Temple and Schur bounds for Cu₄Fe₂ as a ring of 5 with one edge capped

Sites 1, 2, 3, 5 are Cu²⁺ (s = 1/2); sites 4, 6 are Fe³⁺ (s = 5/2). H = Σ J Sᵢ·Sⱼ over 7 bonds (model values, cm⁻¹):
J = 40 on 1–6, 2–6
J = 30 on 1–2, 1–5, 2–3
J = 20 on 3–4, 4–5
Bound E(S), the lowest energy of total spin S, and find the ground state's spin.

Bounds are rounded outwards (lower ones down, upper ones up), and the terms of Schur's sum are rounded up. Errors and differences come from the printed numbers.

With S(…) summing spins, H is H₀ = 30 S₁·S₂ + 40 S(1,2)·S₆ + 20 S(3,5)·S₄ plus V = 30 S₁·S₅ + 30 S₂·S₃. If S(1,2), S(1,2,6), S(3,5) and S(3,4,5) have spins a, b, c and d, H₀ has Kambe's levels ε = −5 a(a+1) + 20 b(b+1) − 10 c(c+1) + 10 d(d+1) − 285. Piece by piece,
  30 S₁·S₅ ≥ −30×(1/2)×(1/2 + 1) = −22.5
  30 S₂·S₃ ≥ −30×(1/2)×(1/2 + 1) = −22.5
So V ≥ −22.5 − 22.5 = −45.

By Weyl, a sector's nth level is at least its nth ε − 45; ρ is this bound for n = 2. Its first Kambe state has ⟨H⟩ = η ≥ E, where each bond of V adds J × projection factors × the dot product of the groups it joins. V's squared elements w to other states follow from 6j symbols, and only nonzero ones are listed. Temple gives E ≥ η − Σw/(ρ − η) if η < ρ. The Schur complement gives E ≥ L if L < ρ and Σ w/(ε − 45 − L) ≤ η − L.

S = 0, 6 multiplets: (a, b, c, d) = (1, 3/2, 1, 3/2) at ε = −202.5, (1, 5/2, 1, 5/2) at −52.5, (0, 5/2, 1, 5/2) at −42.5, (1, 5/2, 0, 5/2) at −32.5, …
  η = −202.5 + 30×(−1/5)×(−1/5)×(−15/4) + 30×(−1/5)×(−1/5)×(−15/4) = −211.5, and ρ = −97.5.
  To (1, 5/2, 1, 5/2) at −52.5: w = (30 + 30)²×49/600 = 294
  To (0, 5/2, 0, 5/2) at −22.5: w = (30 + 30)²×1/24 = 150
  Temple: E ≥ −211.5 − 444/114 ≥ −215.40.
  Schur: L = −215.02 works, as 294/117.52 + 150/147.52 ≤ 2.5018 + 1.0169 = 3.5187 ≤ 3.52.

S = 1, 14 multiplets: (a, b, c, d) = (1, 3/2, 1, 3/2) at ε = −202.5, (1, 3/2, 1, 5/2) at −152.5, (1, 3/2, 0, 5/2) at −132.5, (1, 5/2, 1, 3/2) at −102.5, …
  η = −202.5 + 30×(−1/5)×(−1/5)×(−11/4) + 30×(−1/5)×(−1/5)×(−11/4) = −209.1, and ρ = −197.5.
  To (1, 3/2, 1, 5/2) at −152.5: w = (30 + 30)²×21/2500 = 30.24
  To (1, 5/2, 1, 3/2) at −102.5: w = (30 + 30)²×21/2500 = 30.24
  To (1, 5/2, 1, 5/2) at −52.5: w = (30 + 30)²×343/5000 = 246.96
  To (0, 5/2, 0, 5/2) at −22.5: w = (30 + 30)²×7/200 = 126
  Temple: E ≥ −209.1 − 433.44/11.6 ≥ −246.47.
  Schur: L = −214.33 works, as 30.24/16.83 + 30.24/66.83 + 246.96/116.83 + 126/146.83 ≤ 1.797 + 0.453 + 2.114 + 0.859 = 5.223 ≤ 5.23.

S = 2, 16 multiplets: (a, b, c, d) = (1, 3/2, 1, 3/2) at ε = −202.5, (1, 3/2, 1, 5/2) at −152.5, (1, 3/2, 0, 5/2) at −132.5, (1, 5/2, 1, 3/2) at −102.5, …
  η = −202.5 + 30×(−1/5)×(−1/5)×(−3/4) + 30×(−1/5)×(−1/5)×(−3/4) = −204.3, and ρ = −197.5.
  To (1, 3/2, 1, 5/2) at −152.5: w = (30 + 30)²×49/2500 = 70.56
  To (1, 5/2, 1, 3/2) at −102.5: w = (30 + 30)²×49/2500 = 70.56
  To (1, 5/2, 1, 5/2) at −52.5: w = (30 + 30)²×343/7500 = 164.64
  To (0, 5/2, 0, 5/2) at −22.5: w = (30 + 30)²×7/300 = 84
  Temple: E ≥ −204.3 − 389.76/6.8 ≥ −261.62, worse than Weyl's −247.5.
  Schur: L = −212.21 works, as 70.56/14.71 + 70.56/64.71 + 164.64/114.71 + 84/144.71 ≤ 4.797 + 1.091 + 1.436 + 0.581 = 7.905 ≤ 7.91.

S = 3, 16 multiplets: (a, b, c, d) = (1, 3/2, 1, 3/2) at ε = −202.5, (1, 3/2, 1, 5/2) at −152.5, (1, 3/2, 0, 5/2) at −132.5, (1, 5/2, 1, 3/2) at −102.5, …
  η = −202.5 + 30×(−1/5)×(−1/5)×(9/4) + 30×(−1/5)×(−1/5)×(9/4) = −197.1, and ρ = −197.5.
  To (1, 3/2, 1, 5/2) at −152.5: w = (30 + 30)²×14/625 = 80.64
  To (1, 5/2, 1, 3/2) at −102.5: w = (30 + 30)²×14/625 = 80.64
  To (1, 5/2, 1, 5/2) at −52.5: w = (30 + 30)²×49/2500 = 70.56
  To (0, 5/2, 0, 5/2) at −22.5: w = (30 + 30)²×1/100 = 36
  Temple fails, as η ≥ ρ.
  Schur: L = −207.45 works, as 80.64/9.95 + 80.64/59.95 + 70.56/109.95 + 36/139.95 ≤ 8.1046 + 1.3452 + 0.6418 + 0.2573 = 10.3489 ≤ 10.35.

Diagonalization certifies −214.3639 ≤ E(0) ≤ −214.3638. Errors from that upper end, relative to η − E ≈ −211.5 + 214.3638 = 2.8638, with Schur and Ritz keeping the lowest Kambe states exactly:
  Weyl: ≥ −247.5 (1157%)
  Temple: ≥ −215.40 (36%)
  1 state: ≥ −215.02 (23%), ≤ −211.5 (100%)
  2 to 3 states: ≥ −214.66 (10%), ≤ −213.34 (36%)
  5 states: ≥ −214.3654 (0.056%), ≤ −214.343 (0.73%)
With the true second level, about −59.07, in place of ρ, Temple's formula would give −211.5 − 444/152.43 ≈ −214.413, an error of 1.7%.

For other spins Weyl gives E(4) ≥ −197.5 from (1, 3/2, 1, 5/2), E(5) ≥ −127.5 from (1, 3/2, 1, 7/2), E(6) ≥ −27.5 from (1, 5/2, 1, 7/2), and no less for the rest. So S = 0 is lowest, by between −214.33 + 214.3638 = 0.0338 and −209.1 + 214.3639 = 5.2639 cm⁻¹.